Magnetization curves of an Ising model on the rectangular lattice, with J₁, J₂, J₃, J₅ and J₆

The infinite rectangular lattice consists of the integer points (x, y), with metric R² = x² + 2y². Each site has a spin σ = ±1, and H = Σ J σᵢσⱼ, counting each pair once, with couplings labelled by symmetry class.

class | R² | example | pairs per site
1 | 1 | (0,0) to (1,0) | 1
2 | 2 | (0,0) to (0,1) | 1
3 | 3 | (0,0) to (1,1) | 2
5 | 6 | (0,0) to (2,1) | 2
6 | 8 | (0,0) to (0,2) | 1

Bound the least energy per site E₀ at each magnetization M from 0 to 1, for (J₁, J₂, J₃, J₅, J₆) = (3, 2, −1, −1, 1), (5, −1, 2, 1, −1), (10, 2, 1, 2, 1), (5, 3, 1, −1, 1), (6, 4, 4, 1, 2), (4, 1, 2, 2, −1), (5, 4, 3, −1, 2) and (3, −2, 2, 3, 2).

With spatial averages M = ⟨σ⟩ and C = ⟨σᵢσⱼ⟩, the energy per site is E = J₁C₁ + J₂C₂ + 2J₃C₃ + 2J₅C₅ + J₆C₆. An inequality that holds in every state of a small cluster can be averaged over all the cluster's symmetry images. That makes it a linear constraint on these moments in any configuration, periodic or not. Below, a, b, c, … are the values on a cluster's sites, in order, and brackets give the classes of their pairs. Coexisting domains of two structures attain the chord between their points (M, E). Kanamori's method proves a chord to be E₀ by writing E minus the chord as a sum of nonnegative terms.

For (3, 2, −1, −1, 1), E = 3C₁ + 2C₂ − 2C₃ − 2C₅ + C₆. A search of periodic cells suggests these structures, with moments (M, C₁, C₂, C₃, C₅, C₆):
I: σ = −1 only where x + y ≡ 0 mod 2 (2-site cell); (0, −1, −1, 1, −1, 1); E = −4
II: σ = −1 only where x − y ≡ 0 mod 3 (3-site cell); (1/3, −1/3, −1/3, 1/3, 1/3, −1/3); E = −10/3
III: σ = +1 everywhere; (1, 1, 1, 1, 1, 1); E = 2

On the pair a (0,0), b (1,0) [in class 1], L₁ = ⟨(1−a)(1−b)⟩ = 1 − 2M + C₁ ≥ 0.
On the straight row a (0,0), b (0,1), c (0,2) [ab, bc in class 2; ac in 6], ⟨(a+b+c)²⟩ = 3 + 4C₂ + 2C₆ ≥ 1, as the sum is odd, so L₂ = 1 + 2C₂ + C₆ ≥ 0.
On (0,0), (1,0), (2,1) [ab in 1; bc in 3; ac in 5], (a+b−c)² ≥ 1 gives L₃ = 1 + C₁ − C₃ − C₅ ≥ 0.
Chord I–II is exact, as E − (2M − 4) = L₁ + L₂ + 2L₃ ≥ 0.
On (0,0), (0,2) [in class 6], L₄ = ⟨(1−a)(1−b)⟩ = 1 − 2M + C₆ ≥ 0.
On (0,0), (0,1) [in class 2], L₅ = ⟨(1−a)(1−b)⟩ = 1 − 2M + C₂ ≥ 0.
Chord II–III is exact, as E − (8M − 6) = L₁ + 2L₃ + L₄ + 2L₅ ≥ 0.

So in a field, with energy E − hM, M = 0 for 0 < h < 2, M = 1/3 for 2 < h < 8 and M = 1 for h > 8. A linear program at fixed M also bounds E₀, starting from the range that the one-site moment leaves each term alone (Fréchet's inequalities). The table gives its bound at the M of I and II as larger clusters are admitted, and the worst gap there, relative to the 4 by which I beats a random arrangement with the same M, which has E = 0.

M | 0 | 1/3 | gap
each term alone (Fréchet) | −10 | −6 | 150%
plus L on ≤ 3 sites | −4 | −10/3 | 0

For (5, −1, 2, 1, −1), E = 5C₁ − C₂ + 4C₃ + 2C₅ − C₆. The candidates are:
IV: σ = −1 only where x ≡ 0 mod 2 (2-site cell); (0, −1, 1, −1, 1, 1); E = −9
V: σ = −1 only where x ≡ 0 mod 3 (3-site cell); (1/3, −1/3, 1, −1/3, −1/3, 1); E = −17/3
III: M = 1, E = 9

On (0,0), (1,1) [in class 3], L₆ = ⟨(1−a)(1−b)⟩ = 1 − 2M + C₃ ≥ 0.
On the sites of L₃, (a+b+c)² ≥ 1 gives L₇ = 1 + C₁ + C₃ + C₅ ≥ 0.
Chord IV–V is exact, as E − (10M − 9) = 3L₁ + 2L₆ + 2L₇ + (1 − C₂) + (1 − C₆) ≥ 0.
On (0,0), (2,1) [in class 5], L₈ = ⟨(1−a)(1−b)⟩ = 1 − 2M + C₅ ≥ 0.
Chord V–III is exact, as E − (22M − 13) = 5L₁ + 4L₆ + 2L₈ + (1 − C₂) + (1 − C₆) ≥ 0.
So M = 0 for 0 < h < 10, M = 1/3 for 10 < h < 22 and M = 1 for h > 22. At M = 0 the linear program's bound, with Fréchet's inequalities always kept, drops from −9 to −13 without L₇. No other single L matters there.

For (10, 2, 1, 2, 1), E = 10C₁ + 2C₂ + 2C₃ + 4C₅ + C₆. The candidates are:
I: M = 0, E = −13
VI: σ = −1 only where 3x + 2y ≡ 0, 1 mod 6 (6-site cell); (1/3, −1/3, −1/3, 1/3, −1/3, −1/3); E = −5
VII: σ = −1 only where 2x + y ≡ 0 mod 4 (4-site cell); (1/2, 0, 0, 0, 0, 0); E = 0
III: M = 1, E = 19

On (0,0), (2,1), (0,2) [ab, bc in 5; ac in 6], (a+b+c)² ≥ 1 gives L₉ = 1 + 2C₅ + C₆ ≥ 0.
On the rectangle a (0,0), b (1,0), c (0,1), d (1,1) [ab, cd in 1; ac, bd in 2; ad, bc in 3], ⟨(a+b+c+d−1)²⟩ = 5 − 8M + 4C₁ + 4C₂ + 4C₃ ≥ 1, so L₁₀ = 1 − 2M + C₁ + C₂ + C₃ ≥ 0.
Chord I–VI is exact, as E − (24M − 13) = 8L₁ + 2L₈ + L₉ + 2L₁₀ ≥ 0.
Chord VI–VII is exact, as E − (30M − 15) = 8L₁ + L₄ + 4L₈ + 2L₁₀ ≥ 0.
Chord VII–III is exact, as E − (38M − 19) = 10L₁ + L₄ + 2L₅ + 2L₆ + 4L₈ ≥ 0.
So M = 0 for 0 < h < 24, M = 1/3 for 24 < h < 30, M = 1/2 for 30 < h < 38 and M = 1 for h > 38.

For (5, 3, 1, −1, 1), E = 5C₁ + 3C₂ + 2C₃ − 2C₅ + C₆. The candidates are:
VIII: σ = −1 only where 2x + y ≡ 0, 1 mod 4 (4-site cell); (0, −1, 0, 0, 0, −1); E = −6
II: M = 1/3, E = −3
IX: σ = −1 only where x + 2y ≡ 0 mod 4 (4-site cell); (1/2, 0, 0, 0, 1, 1); E = −1
III: M = 1, E = 9

On the sites of L₉, (a−b+c)² ≥ 1 gives L₁₁ = 1 − 2C₅ + C₆ ≥ 0.
Chord VIII–II is exact, as E − (9M − 6) = 2L₁ + (1/4)L₂ + (1/2)L₃ + (5/2)L₁₀ + (3/4)L₁₁ ≥ 0.
Chord II–IX is exact, as E − (12M − 7) = 3L₁ + L₅ + 2L₁₀ + L₁₁ ≥ 0.
Chord IX–III is exact, as E − (20M − 11) = 5L₁ + 3L₅ + 2L₆ + L₁₁ ≥ 0.
So M = 0 for 0 < h < 9, M = 1/3 for 9 < h < 12, M = 1/2 for 12 < h < 20 and M = 1 for h > 20. At M = 0 the linear program's bound drops from −6 to −7 without L₃, −11 without L₁₀ and −7 without L₁₁. No other single L matters there.

For (6, 4, 4, 1, 2), E = 6C₁ + 4C₂ + 8C₃ + 2C₅ + 2C₆. The candidates are:
VIII: M = 0, E = −8
X: σ = −1 only where 3x + y ≡ 0, 1 mod 6 (6-site cell); (1/3, −1/3, 1/3, −1/3, 1/3, −1/3); E = −10/3
VII: M = 1/2, E = 0
III: M = 1, E = 22

On (0,0), (1,1), (0,2) [ab, bc in 3; ac in 6], (a+b+c)² ≥ 1 gives L₁₂ = 1 + 2C₃ + C₆ ≥ 0.
On the parallelogram a (−1,0), b (0,0), c (0,1), d (1,1) [ab, cd in 1; bc in 2; ac, bd in 3; ad in 5], ⟨(a+b+c+d−1)²⟩ = 5 − 8M + 4C₁ + 2C₂ + 4C₃ + 2C₅ ≥ 1, so L₁₃ = 2 − 4M + 2C₁ + C₂ + 2C₃ + C₅ ≥ 0.
Chord VIII–X is exact, as E − (14M − 8) = L₄ + 2L₁₀ + L₁₂ + 2L₁₃ ≥ 0.
Chord X–VII is exact, as E − (20M − 10) = 2L₄ + 2L₆ + 2L₁₀ + 2L₁₃ ≥ 0.
Chord VII–III is exact, as E − (44M − 22) = 6L₁ + 2L₄ + 4L₅ + 8L₆ + 2L₈ ≥ 0.
So M = 0 for 0 < h < 14, M = 1/3 for 14 < h < 20, M = 1/2 for 20 < h < 44 and M = 1 for h > 44. At M = 0 the linear program's bound drops from −8 to −10 without L₁₂. No other single L matters there.

For (4, 1, 2, 2, −1), E = 4C₁ + C₂ + 4C₃ + 4C₅ − C₆. The candidates are:
I: M = 0, E = −6
V: M = 1/3, E = −4
XI: σ = −1 only at (0,0), with periods (2,0), (0,2) (4-site cell); (1/2, 0, 0, 0, 0, 1); E = −1
III: M = 1, E = 12

Chord I–V is exact, as E − (6M − 6) = 2L₇ + L₈ + L₁₃ + (1 − C₆) ≥ 0.
Chord V–XI is exact, as E − (18M − 10) = 2L₁ + 2L₆ + 3L₈ + L₁₃ + (1 − C₆) ≥ 0.
Chord XI–III is exact, as E − (26M − 14) = 4L₁ + L₅ + 4L₆ + 4L₈ + (1 − C₆) ≥ 0.
So M = 0 for 0 < h < 6, M = 1/3 for 6 < h < 18, M = 1/2 for 18 < h < 26 and M = 1 for h > 26. At M = 0 the linear program's bound drops from −6 to −8 without L₇. No other single L matters there.

For (5, 4, 3, −1, 2), E = 5C₁ + 4C₂ + 6C₃ − 2C₅ + 2C₆. The candidates are:
IV: M = 0, E = −7
X: M = 1/3, E = −11/3
XII: σ = −1 only where 2x − y ≡ 0 mod 5 (5-site cell); (3/5, 1/5, 1/5, 1/5, 3/5, 1/5); E = 11/5
III: M = 1, E = 15

Chord IV–X is exact, as E − (10M − 7) = L₁ + 4L₁₀ + L₁₁ + L₁₂ ≥ 0.
On a (0,−1), b (0,0), c (2,0), d (0,1) [ab, bd in 2; bc in a further class 4, with R² = 4; ac, cd in 5; ad in 6], ⟨(a+b−c+d−1)²⟩ = 5 − 4M + 4C₂ − 4C₅ + 2C₆ − 2C₄ ≥ 1, so 2 − 2M + 2C₂ − 2C₅ + C₆ − C₄ ≥ 0. On a (0,−1), b (−1,0), c (0,0), d (1,0), e (0,1) [bc, cd in 1; ac, ce in 2; ab, ad, be, de in 3; bd in 4; ae in 6], ⟨(a+b+c+d+e−2)²⟩ = 9 − 20M + 4C₁ + 4C₂ + 8C₃ + 2C₆ + 2C₄ ≥ 1, so 4 − 10M + 2C₁ + 2C₂ + 4C₃ + C₆ + C₄ ≥ 0. Adding these two cancels C₄ and leaves 6 − 12M + 2C₁ + 4C₂ + 4C₃ − 2C₅ + 2C₆ ≥ 0, or L₁₄ = 3 − 6M + C₁ + 2C₂ + 2C₃ − C₅ + C₆ ≥ 0.
Chord X–XII is exact, as E − (22M − 11) = 3L₁ + 2L₆ + 2L₁₄ ≥ 0.
Chord XII–III is exact, as E − (32M − 17) = 5L₁ + L₄ + 4L₅ + 6L₆ + L₁₁ ≥ 0.
So M = 0 for 0 < h < 10, M = 1/3 for 10 < h < 22, M = 3/5 for 22 < h < 32 and M = 1 for h > 32. At M = 0 the linear program's bound drops from −7 to −9 without L₁₀, −23/3 without L₁₁ and −8 without L₁₂. No other single L matters there.

For (3, −2, 2, 3, 2), E = 3C₁ − 2C₂ + 4C₃ + 6C₅ + 2C₆. The candidates are:
XIII: σ = −1 only where x ≡ 0, 1 mod 4 (4-site cell); (0, 0, 1, 0, −1, 1); E = −6
V: M = 1/3, E = −13/3
XIV: σ = −1 only where 3x − y ≡ 0, 1 mod 9 (9-site cell); (5/9, 1/9, 5/9, 1/9, 1/9, 1/9); E = 5/9
III: M = 1, E = 13

On a (0,−1), b (−2,0), c (−1,0), d (0,0), e (1,0), f (2,0), g (0,1), add these lines, whose means follow the arrows:
  −2(a + b + c + e + f + g) → −12M
  3(bc + ef) + cd + de → 8C₁
  −2(ad + dg) → −4C₂
  ac + ae + cg + eg → 4C₃
  3(ab + af + bg + fg) → 12C₅
  4ag → 4C₆
  2ce − (bd + df) → 0, in class 4
Over 2⁷ states the least sum is −12, so L₁₅ = 3 − 3M + 2C₁ − C₂ + C₃ + 3C₅ + C₆ ≥ 0.
On the sites of L₁₅, add:
  −2(a + b + f + g) → −8M
  3(bc + ef) − (cd + de) → 4C₁
  −2(ad + dg) → −4C₂
  3(ac + ae + cg + eg) → 12C₃
  3(ab + af + bg + fg) → 12C₅
  4ag → 4C₆
  2ce − (bd + df) → 0, in class 4
Over 2⁷ states the least sum is −12, so L₁₆ = 3 − 2M + C₁ − C₂ + 3C₃ + 3C₅ + C₆ ≥ 0.
Chord XIII–V is exact, as E − (5M − 6) = L₁₅ + L₁₆ ≥ 0.
On a (0,0), b (1,0), c (2,0), d (0,1), e (1,1), f (2,1), g (0,2), k (1,2), add:
  d − (c + e + k) − 2b − 3(f + g) − 4a → −14M
  ab + gk → 2C₁
  −(ad + dg + ek) → −3C₂
  ae + bf + ce + fk → 4C₃
  2(af + fg) → 4C₅
  2ag + bk → 3C₆
  ac − df → 0, in class 4
  bg − ck → 0, in a further class 7, with R² = 9
Over 2⁸ states the least sum is −8, so L₁₇ = 8 − 14M + 2C₁ − 3C₂ + 4C₃ + 4C₅ + 3C₆ ≥ 0.
Chord V–XIV is exact, as E − (22M − 35/3) = (5/3)L₁ + (4/3)L₆ + (10/3)L₈ + (2/3)L₁₇ ≥ 0.
On the sites of L₂, (a−b+c)² ≥ 1 gives L₁₈ = 1 − 2C₂ + C₆ ≥ 0.
Chord XIV–III is exact, as E − (28M − 15) = 3L₁ + L₄ + 4L₆ + 6L₈ + L₁₈ ≥ 0.
So M = 0 for 0 < h < 5, M = 1/3 for 5 < h < 22, M = 5/9 for 22 < h < 28 and M = 1 for h > 28. At M = 0 the linear program's bound drops from −6 to −7 without L₁₆. No other single L matters there.

The searches whose results were kept took 0.6 s.